Free energy of the Ising model with couplings of both signs on the edge-decorated honeycomb lattice with two types of bond

The infinite edge-decorated honeycomb lattice has sites A to E in each cell (x,y). With a bare letter meaning cell 0, the bonds of type 1 are the translates of A–B, A–C and A–E(0,−1); those of type 2 are the translates of B–D(−1,0), C–D and D–E. Each site has a spin + or −, and δᵢⱼ is 1 for equal spins and 0 otherwise. The Boltzmann weight has a factor (1/6)^δᵢⱼ for each bond of type 1 and 10^δᵢⱼ for each bond of type 2. Up to a shift of the energy's zero, that is H = −ΣJσᵢσⱼ with βJ₁ = −0.896 and βJ₂ = 1.151. Z sums these weights on a box of N sites with free boundaries. Bound p = lim (ln Z)/N, which is −βf per site.

Bounds are rounded outwards (lower ones down, upper ones up), and the gaps between them come from the printed numbers.

Give the states +, − independent probabilities (150/151, 1/151) on A; (1/55, 54/55) on B, C and E; (1/497, 496/497) on D. By Gibbs–Bogoliubov, p is at least any state's entropy plus its mean log weight, here 0.0654 + 0.0147 ln(1/6) + 0.5879 ln 10, so p ≥ 1.3927.

Order the sites by y, then x, then letter, and write the weight as a product of one factor W per site, which depends on that site and on a few earlier ones, its shield. Summing over the last site turns its W into a number R(shield), and so on backwards, so each site multiplies Z by between min R and max R. Moving a positive factor from some sites in one W to their translates in another leaves p unchanged, and can make R more even. Each site is numbered 0, and its shield 1, 2, … is the first k of its list, but always includes those before the semicolon, with which it interacts.
A: E(0,−1); D(−1,0), E(1,−1), E(−1,0), E(2,−1), E(−2,0), E(3,−1), E(−3,0), E(4,−1), E(−4,0)
B: A, D(−1,0);
C: A; E(1,−1), E(−1,0), E(2,−1), E(−2,0), E(3,−1), E(−3,0), E(4,−1), E(−4,0), E(5,−1)
D: C; E(1,−1), E(−1,0), E(2,−1), E(−2,0), E(3,−1), E(−3,0), E(4,−1), E(−4,0), E(5,−1)
E: D; E(−1,0), E(2,−1), E(1,−1), E(−2,0), E(3,−1), E(−3,0), E(4,−1), E(−4,0), E(5,−1)
Shield states are listed up to reversing all spins.

With nothing moved, only the sites that interact with site 0 matter.
A: W = (1/6)^δ₀₁, and R = 1/6 + 1 = 7/6 always.
B: W = (1/6)^δ₀₁ · 10^δ₀₂, so R(++) = 5/3 + 1 = 8/3, R(+−) = 1/6 + 10 = 61/6.
C: W = (1/6)^δ₀₁, and R = 1/6 + 1 = 7/6 always.
D: W = 10^δ₀₁, and R = 10 + 1 = 11 always.
E: W = 10^δ₀₁, and R = 10 + 1 = 11 always.
Hence 7/6 × 8/3 × 7/6 × 11 × 11 ≤ e^(5p) ≤ 7/6 × 61/6 × 7/6 × 11 × 11, and 1.216 ≤ p ≤ 1.485.

At k = 2, move factors from 1,2 of A to 2,0 of D; 1,2 of B to 0,2 of A and 1,2 of D to 0,2 of C.
A: W = (1/6)^δ₀₁ · (5/12)^δ₁₂ · (4/15)^δ₀₂, so R(++) = 1/54 + 5/12 = 47/108, R(+−) = 1/6 + 4/15 = 13/30.
B: W = (1/6)^δ₀₁ · 10^δ₀₂ · (15/4)^δ₁₂, so R(++) = 25/4 + 15/4 = 10, R(+−) = 1/6 + 10 = 61/6.
C: W = (1/6)^δ₀₁ · 2^δ₀₂, so R(++) = 1/3 + 1 = 4/3, R(+−) = 1/6 + 2 = 13/6.
D: W = 10^δ₀₁ · (12/5)^δ₀₂ · (1/2)^δ₁₂, so R(++) = 12 + 1/2 = 25/2, R(+−) = 10 + 12/5 = 62/5.
E: W = 10^δ₀₁, and R = 10 + 1 = 11 always.
Hence 13/30 × 10 × 4/3 × 62/5 × 11 ≤ e^(5p) ≤ 47/108 × 61/6 × 13/6 × 25/2 × 11, and 1.333 ≤ p ≤ 1.437.

At k = 3, move factors from 1,2 of A to 2,0 of D; 1,3 of A to 2,0 of E; 1,2 of B to 0,2 of A; 1,2 of C to 0,3 of A; 1,2 of D to 0,2 of C; 1,3 of D to 0,3 of C and 1,2 of E to 0,3 of D.
A: W = (1/6)^δ₀₁ · (5/12)^δ₁₂ · (7/9)^δ₁₃ · (5/19)^δ₀₂ · (9/14)^δ₀₃, so R(+++) = 0.0091 + 0.3241 = 0.3332, R(++−) = 0.01827 + 0.26786 ≈ 0.2861, R(+−+) = 0.0833 + 0.2047 = 0.2880, R(+−−) = 0.16667 + 0.16917 ≈ 0.3358.
B: W = (1/6)^δ₀₁ · 10^δ₀₂ · (19/5)^δ₁₂, so R(++) = 19/3 + 19/5 = 152/15, R(+−) = 1/6 + 10 = 61/6.
C: W = (1/6)^δ₀₁ · (14/9)^δ₁₂ · (27/14)^δ₀₂ · (17/15)^δ₀₃, so R(+++) = 17/30 + 14/9 = 191/90, R(++−) = 1/2 + 238/135 = 611/270, R(+−+) = 17/90 + 27/14 = 667/315, R(+−−) = 1/6 + 153/70 = 247/105.
D: W = 10^δ₀₁ · (12/5)^δ₀₂ · (14/27)^δ₁₂ · (15/17)^δ₁₃ · (11/9)^δ₀₃, so R(+++) = 6160/459 + 70/153 = 6370/459, R(++−) = 112/9 + 154/243 = 3178/243, R(+−+) = 550/51 + 36/17 = 658/51, R(+−−) = 10 + 44/15 = 194/15.
E: W = 10^δ₀₁ · (9/7)^δ₀₂ · (9/11)^δ₁₂, so R(+++) = R(++−) = 810/77 + 9/11 = 873/77, R(+−+) = R(+−−) = 10 + 9/7 = 79/7.
Hence, rounding outwards, 0.2861 × 152/15 × 667/315 × 658/51 × 79/7 ≤ e^(5p) ≤ 0.3359 × 61/6 × 247/105 × 6370/459 × 873/77, and 1.359 ≤ p ≤ 1.429.

Next, arbitrary moved factors are optimized for each side separately, the lower one by a local search, which tries breaking the symmetry only up to k = 8. The upper bound is then the Markov entropy decomposition, which replaces the entropy per site by that of a site given its shield. Gaps are relative to Δ = p − 0.8464, the gain over uniformly random states, which is 0.559 at the midpoint of the best bounds.
k | shield states | p ≥ | p ≤ | gap/Δ | time
1 | 6 | 1.400 | 1.485 | 15% | 0.2 s
2 | 10 | 1.403 | 1.437 | 6.1% | 0.3 s
3 | 18 | 1.403 | 1.424 | 3.8% | 0.3 s
4 | 34 | 1.4038 | 1.4137 | 1.8% | 0.4 s
6 | 130 | 1.4038 | 1.4090 | 0.93% | 0.6 s
8 | 514 | 1.4038 | 1.4073 | 0.63% | 3 s
10 | 2,050 | 1.4038 | 1.4065 | 0.48% | 16 s

The Bethe approximation, 1.4042, is not excluded by the bounds. At k = 8, the upper bound is 1.485 with nothing moved, no better with one-site factors, 1.4085 with pairs, no better with triples and 1.4073 with four-site factors, as with all factors.

The local distribution that attains the k = 10 upper bound has, uncertified, ⟨δᵢⱼ⟩ = 0.081 on type 1 and ⟨δᵢⱼ⟩ = 0.946 on type 2, against 0.025 and 0.980 in the product state. With the weight 10^(δᵢⱼ) changed to w^(δᵢⱼ), w = 25/3 gives p ≤ 1.3041 and w = 12 gives p ≤ 1.5109. As p is convex in ln w, with slope (3/5)⟨δᵢⱼ⟩ on type 2, chords to p ≥ 1.4038 prove 0.911 ≤ ⟨δᵢⱼ⟩ ≤ 0.980, averaged over bonds of type 2.